LiH³⁺ at a bond length of 4, 3dσ state: a lower bound for an excited state, by cutting at its nodes

An electron moves around two fixed nuclei on the z axis: A, of charge 3, at z = −2, and B, of charge 1, at z = 2. Its distances are a from A and b from B. In atomic units, without the constant Coulomb energy between A and B,
  H = −∇²/2 + V, with V = −3/a − 1/b.
Use the prolate spheroidal coordinates λ = (a + b)/4 and μ = (a − b)/4, and let p = λ² − μ², so that λ ≥ 1, −1 ≤ μ ≤ 1 and V = μ/p − 2λ/p. The eigenfunctions with angular momentum 0 about the axis can be taken to be a function of λ times a function of μ. E is the energy of the one with no nodes in λ and two nodes in μ, named here by its united-atom limit. Numerically, E ≈ −1.17884 (computed). The task is to prove E ≥ −1.181 without a basis set.

On functions of λ and μ, 8p(H + 1.181) acts as the sum of
  L = −(λ² − 1)∂²/∂λ² − 2λ∂/∂λ + 9.448λ² − 16λ and
  M = −(1 − μ²)∂²/∂μ² + 2μ∂/∂μ + 8μ − 9.448μ².
Let F be L's eigenvalue with no nodes, and G be M's with two nodes. If −1.181 is replaced by a higher energy, F + G falls, because p > 0, and it vanishes at E. So the claim is that F + G ≥ 0. Numerically F ≈ −2.2352 and G ≈ 2.2509, so the two lower bounds can afford to lose 0.0157 between them.

To bound an eigenvalue with n nodes, cut the range at any n points. Vanishing there is n conditions, so by the min–max principle the eigenvalue is at least the lowest of the pieces' own lowest eigenvalues, for functions that vanish at the cuts. Nothing is lost if the cuts are at the true nodes. By Barta's inequality, a piece's lowest eigenvalue is at least the infimum of w = Lφ/φ, or Mφ/φ, for any smooth φ that is positive inside it. Take φ to be exp(−S) times a factor that vanishes at the cuts, with separate coefficients in S on each piece. Each round works on one variable, and first tries moving its cuts, if any are free to move. If there are none, or that wins back too little of the loss, it adds a term instead. The terms to try are drawn at random from a short list, with some constants sized from the computed mean of λ. They are judged by the total over the pieces, since moving the cuts can share out a gain. Optimized values are only computed. The losses come from the printed numbers, as does the final percentage, which is rounded up.

λ needs no cut.
On λ ≥ 1, with φ = exp(−αλ),
  w = −α²(λ² − 1) + (2α − 16)λ + 9.448λ².
The best choice is α ≈ 2.19, for which inf w ≈ −2.460.

First cut μ at the nodes of the united atom's spherical harmonic, μ = −0.58 and 0.58. With only μ in S, some piece has no bound (computed), so include μ² too.
On −1 ≤ μ ≤ −0.58, with φ = (−0.58 − μ) exp(−αμ − βμ²),
  w = 2β(1 − μ²) + (8 − 2α)μ − (4β + 9.448)μ² − 2α(1 − μ²)/(−0.58 − μ) − 2μ/(−0.58 − μ) − 4βμ(1 − μ²)/(−0.58 − μ) − (1 − μ²)(α + 2βμ)².
The best choice is α ≈ −0.429 and β ≈ −1.12, for which inf w ≈ −9.2.
On −0.58 ≤ μ ≤ 0.58, with φ = (0.58 + μ)(0.58 − μ) exp(−αμ − βμ²),
  w = 2β(1 − μ²) + (8 − 2α)μ − (4β + 9.448)μ² − (6μ² − 2)/((0.58 + μ)(0.58 − μ)) − 4αμ(1 − μ²)/((0.58 + μ)(0.58 − μ)) − 8βμ²(1 − μ²)/((0.58 + μ)(0.58 − μ)) − (1 − μ²)(α + 2βμ)².
The best choice is α ≈ 0.464 and β ≈ −0.411, for which inf w ≈ 4.7.
On 0.58 ≤ μ ≤ 1, with φ = (μ − 0.58) exp(−αμ − βμ²),
  w = 2β(1 − μ²) + (8 − 2α)μ − (4β + 9.448)μ² + 2α(1 − μ²)/(μ − 0.58) + 2μ/(μ − 0.58) + 4βμ(1 − μ²)/(μ − 0.58) − (1 − μ²)(α + 2βμ)².
The best choice is α ≈ −0.454 and β ≈ −0.313, for which inf w ≈ 5.5.

Round 1. The bounds lose 0.22 on F and 11 on G, so work on G. The lowest piece is −1 ≤ μ ≤ −0.58. A piece's level rises as it shrinks, so adjust the cuts numerically, towards equal bounds. Rounded, the new cuts are at μ = −0.8527 and −0.0028, and inf w on the pieces is 2.211, 2.209 and 2.209.

Round 2. The bounds lose 0.22 on F and 0.042 on G, so work on F. The best S is about 2.2λ, for which w is −2.15, −2.44, −1.56, 7.11 and 52.11 at λ = 1, 1.2, 1.7, 2.7 and 4.7. Try another term in S:
  term | inf w
  λ³ | not tried, as it would send w to −∞ for large λ
  ln(λ) | −2.2573
  ln(1 + λ) | −2.2588
Keep ln(λ), so that S = αλ + β ln(λ).

Round 3. The bounds lose 0.022 on F and 0.042 on G, so work on G. An attempt to move the cuts gains little. The piece whose bound is furthest below its own computed level is −0.8527 ≤ μ ≤ −0.0028, where the best S is about 1.1765μ − 0.511μ², for which w is 3.435, 2.226, 2.313, 2.635 and 2.956 at μ = −0.81, −0.62, −0.43, −0.24 and −0.07. Try another term in S:
  term | inf w on each piece
  1/(2 − μ) | 2.214, 2.356, 2.210
  μ⁴ | 2.214, 2.328, 2.212
  ln(2 − μ) | 2.214, 2.359, 2.211
Keep ln(2 − μ), which has the highest total, so that S = αμ + βμ² + γ ln(2 − μ).

Round 4. The bounds lose 0.022 on F and 0.040 on G, so work on G. The lowest piece is −0.0028 ≤ μ ≤ 1. A piece's level rises as it shrinks, so adjust the cuts numerically, towards equal bounds. Rounded, the new cuts are at μ = −0.85284 and 0.00717, and inf w on the pieces is 2.2322, 2.2326 and 2.2325.

Round 5. The bounds lose 0.022 on F and 0.019 on G, so work on F. The best S is about 2.7373λ − 0.59 ln(λ), for which w is −2.257, −2.244, −2.181, −0.119 and 14.758 at λ = 1, 1.2, 1.7, 2.7 and 4.7. Try another term in S:
  term | inf w
  1/(2 + λ) | −2.2355
  ln(2 + λ) | −2.2430
  1/(1 + λ) | −2.2385
  λ³ | not tried, as it would send w to −∞ for large λ
  1/λ | −2.2368
Keep 1/(2 + λ), so that S = αλ + β ln(λ) + γ/(2 + λ).

Round 6. The bounds lose 0.0003 on F and 0.019 on G, so work on G. An attempt to move the cuts gains little. The piece whose bound is furthest below its own computed level is 0.00717 ≤ μ ≤ 1, where the best S is about 0.37807μ − 0.511μ² + 0.2 ln(2 − μ), for which w is 5.369, 2.344, 2.237, 2.251 and 2.233 at μ = 0.1, 0.3, 0.5, 0.7 and 0.9. Try another term in S:
  term | inf w on each piece
  ln(2 + μ) | 2.2323, 2.2350, 2.2511
  ln(1 + μ²) | 2.2323, 2.2352, 2.2491
  1/(2 − μ) | 2.2323, 2.2363, 2.2442
  μ⁶ | 2.2323, 2.2345, 2.2486
  μ⁴ | 2.2323, 2.2354, 2.2415
Keep ln(2 + μ), which has the highest total, so that S = αμ + βμ² + γ ln(2 − μ) + δ ln(2 + μ).

Round 7. The bounds lose 0.0003 on F and 0.019 on G, so work on G. The lowest piece is −1 ≤ μ ≤ −0.85284. A piece's level rises as it shrinks, so adjust the cuts numerically, towards equal bounds. Rounded, the new cuts are at μ = −0.85296 and 0.00558, and inf w on the pieces is 2.2477, 2.2477 and 2.2477.

The bounds are now about −2.2355 and 2.2477, whose sum is safely positive. So it is enough to prove F ≥ −2.24 and G ≥ 2.24. On each piece, try subsets of the terms, and keep the fewest that leave room for rounding. Round their coefficients one at a time, optimizing the rest again. With these rounded coefficients, each piece's inequality is one for a polynomial on an interval, and is proved by Bernstein subdivision:
  λ ≥ 1: φ = exp(−S) with S = 2.905λ − 0.08 ln(λ) + 6/(2 + λ) gives w ≥ −2.24
  −1 ≤ μ ≤ −0.85296: φ = (−0.85296 − μ) exp(−S) with S = −7.85 ln(2 − μ) + 0.43 ln(2 + μ) gives w ≥ 2.24
  −0.85296 ≤ μ ≤ 0.00558: φ = (0.00558 − μ)(0.85296 + μ) exp(−S) with S = 3.888μ + 5.46 ln(2 − μ) gives w ≥ 2.24
  0.00558 ≤ μ ≤ 1: φ = (μ − 0.00558) exp(−S) with S = 4.693μ − 1.45μ² − 0.7 ln(2 − μ) − 10 ln(2 + μ) gives w ≥ 2.24
Hence F + G ≥ 0, and E ≥ −1.181, which is within 0.19% of the computed E.